Weighted Anderson clusters for a spin-(1, ½) Heisenberg strip with two sites, two triangles and two squares per cell

Each cell n ∈ ℤ has spins aₙ and bₙ of lengths 1 and ½ (ħ = 1), and

H = Σₙ [aₙ·bₙ + aₙ·aₙ₊₁ + aₙ·bₙ₊₁ + bₙ·aₙ₊₂ + bₙ·bₙ₊₂].

Bound the ground-state energy per cell, e, by sharing each coupling among its copies in a finite cluster, equally and then optimally.

Gaps come from the printed, rounded bounds.

If the translates of K add up to H, then e is at least K's lowest level. All bounds are verified and rounded outwards. On the consecutive sites b₁, a₂, b₂, a₃, b₃ (written b₁…b₃), equal shares give

K = (1/2) (a₂·b₂ + a₃·b₃) + a₂·a₃ + a₂·b₃ + b₁·a₃ + b₁·b₃.

The sectors of K begin at −3.6243 for total spin ½ (6 multiplets), −2.477 for 3/2 (7), −0.360 for 5/2 (4) and 2.75 for 7/2 (1). The lowest is a root of 32λ³ + 224λ² + 458λ + 241. So e ≥ −3.625.

The lowest multiplet has ⟨a₂·b₂⟩ = −0.49 and ⟨a₃·b₃⟩ = 0.50. To first order, moving part of a positive coupling to a copy with a higher mean raises the level. Optimizing and rounding gives

K = −0.5 a₂·b₂ + 1.5 a₃·b₃ + a₂·a₃ + a₂·b₃ + b₁·a₃ + b₁·b₃.

The sectors of K begin at −3.087 for total spin ½, −2.970 for 3/2, −1 for 5/2 and 2.75 for 7/2. The lowest is a root of 16λ³ + 88λ² + 137λ + 55. So e ≥ −3.087. This cluster's −3.074 in the table below uses the shares before rounding.

Matrix-product states of bond dimension χ give e ≤ −1.802 (χ = 2), −2.005 (χ = 4), −2.118 (χ = 8), −2.157 (χ = 16), −2.177 (χ = 32) and −2.180 (χ = 48). For 8 of the 12 clusters tried, picked by their results, the table has the lower bound with equal shares, that level's total spin, and the bound with optimized shares. A gap is the distance to −2.180 as a fraction of |e| ≈ 2.180.

cluster | spins | states | equal shares | total spin | gap | optimized | gap | time
b₁…b₃ | 5 | 72 | −3.625 | ½ | 66% | −3.074 | 41% | 0.02 s
a₁…b₃ | 6 | 216 | −3.223 | ½ | 48% | −2.688 | 23% | 0.04 s
b₁…b₄ | 7 | 432 | −3.018 | 1 | 38% | −2.467 | 13% | 0.1 s
a₁…b₄ | 8 | 1296 | −2.878 | 0 | 32% | −2.399 | 10% | 0.3 s
b₁…b₅ | 9 | 2592 | −2.66001 | ½ | 22% | −2.332 | 7.0% | 0.4 s
a₁…a₅ | 9 | 3888 | −2.782 | 0 | 28% | −2.384 | 9.4% | 0.7 s
a₁…b₅ | 10 | 7776 | −2.657 | ½ | 22% | −2.324 | 6.6% | 1 s
b₁…b₆ | 11 | 15552 | −2.587 | 0 | 19% | −2.305 | 5.7% | 3 s

So −2.305 ≤ e ≤ −2.180. The lower bound comes from the row b₁…b₆, by a separate certificate that is not printed. Optimized, b₁…b₄ already beats the −2.587 of eleven spins with equal shares.

On b₁…b₆, the rounded shares below, listed from left to right, prove e ≥ −2.307. This cluster's −2.305 in the table above uses the shares before rounding. At the optimum, some state of the lowest level gives all copies of a term one mean. The means are uncertified.

term | copies' means at equal shares | new shares | common mean at the optimum | trial state
aₙ·bₙ | −0.67, 0.16, −0.11, 0.29, 0.50 | −0.1, 0.18, 0.37, 0.33, 0.22 | −0.085 | −0.165
aₙ·aₙ₊₁ | −1.35, −1.08, −0.62, −1.51 | 0.17, 0.35, 0.31, 0.17 | −0.989 | −1.027
aₙ·bₙ₊₁ | −0.52, −0.23, −0.88, −0.75 | 0.21, 0.38, 0.22, 0.19 | −0.448 | −0.276
bₙ·aₙ₊₂ | −0.61, −0.64, −0.54, −0.77 | 0.19, 0.21, 0.37, 0.23 | −0.712 | −0.634
bₙ·bₙ₊₂ | −0.36, −0.10, −0.15, −0.38 | 0.19, 0.25, 0.34, 0.22 | −0.071 | −0.080

Periodic rings have the uncertified energies per cell −2.1938 for 5 cells (inside [−2.305, −2.180]) and −2.2124 for 6 (inside).

With coupling J on bₙ·bₙ₊₂, the cluster b₁…b₃ has these rounded best shares. The upper bounds use χ ≤ 16.

J | equal-share bound | shares of aₙ·bₙ | e ≥ | e ≤
0.25 | −3.380 | −0.25, 1.25 | −2.968 | −2.183
0.5 | −3.446 | −0.4, 1.4 | −2.978 | −2.159
1.5 | −3.856 | −0.5, 1.5 | −3.356 | −2.252
2 | −4.126 | −0.5, 1.5 | −3.687 | −2.411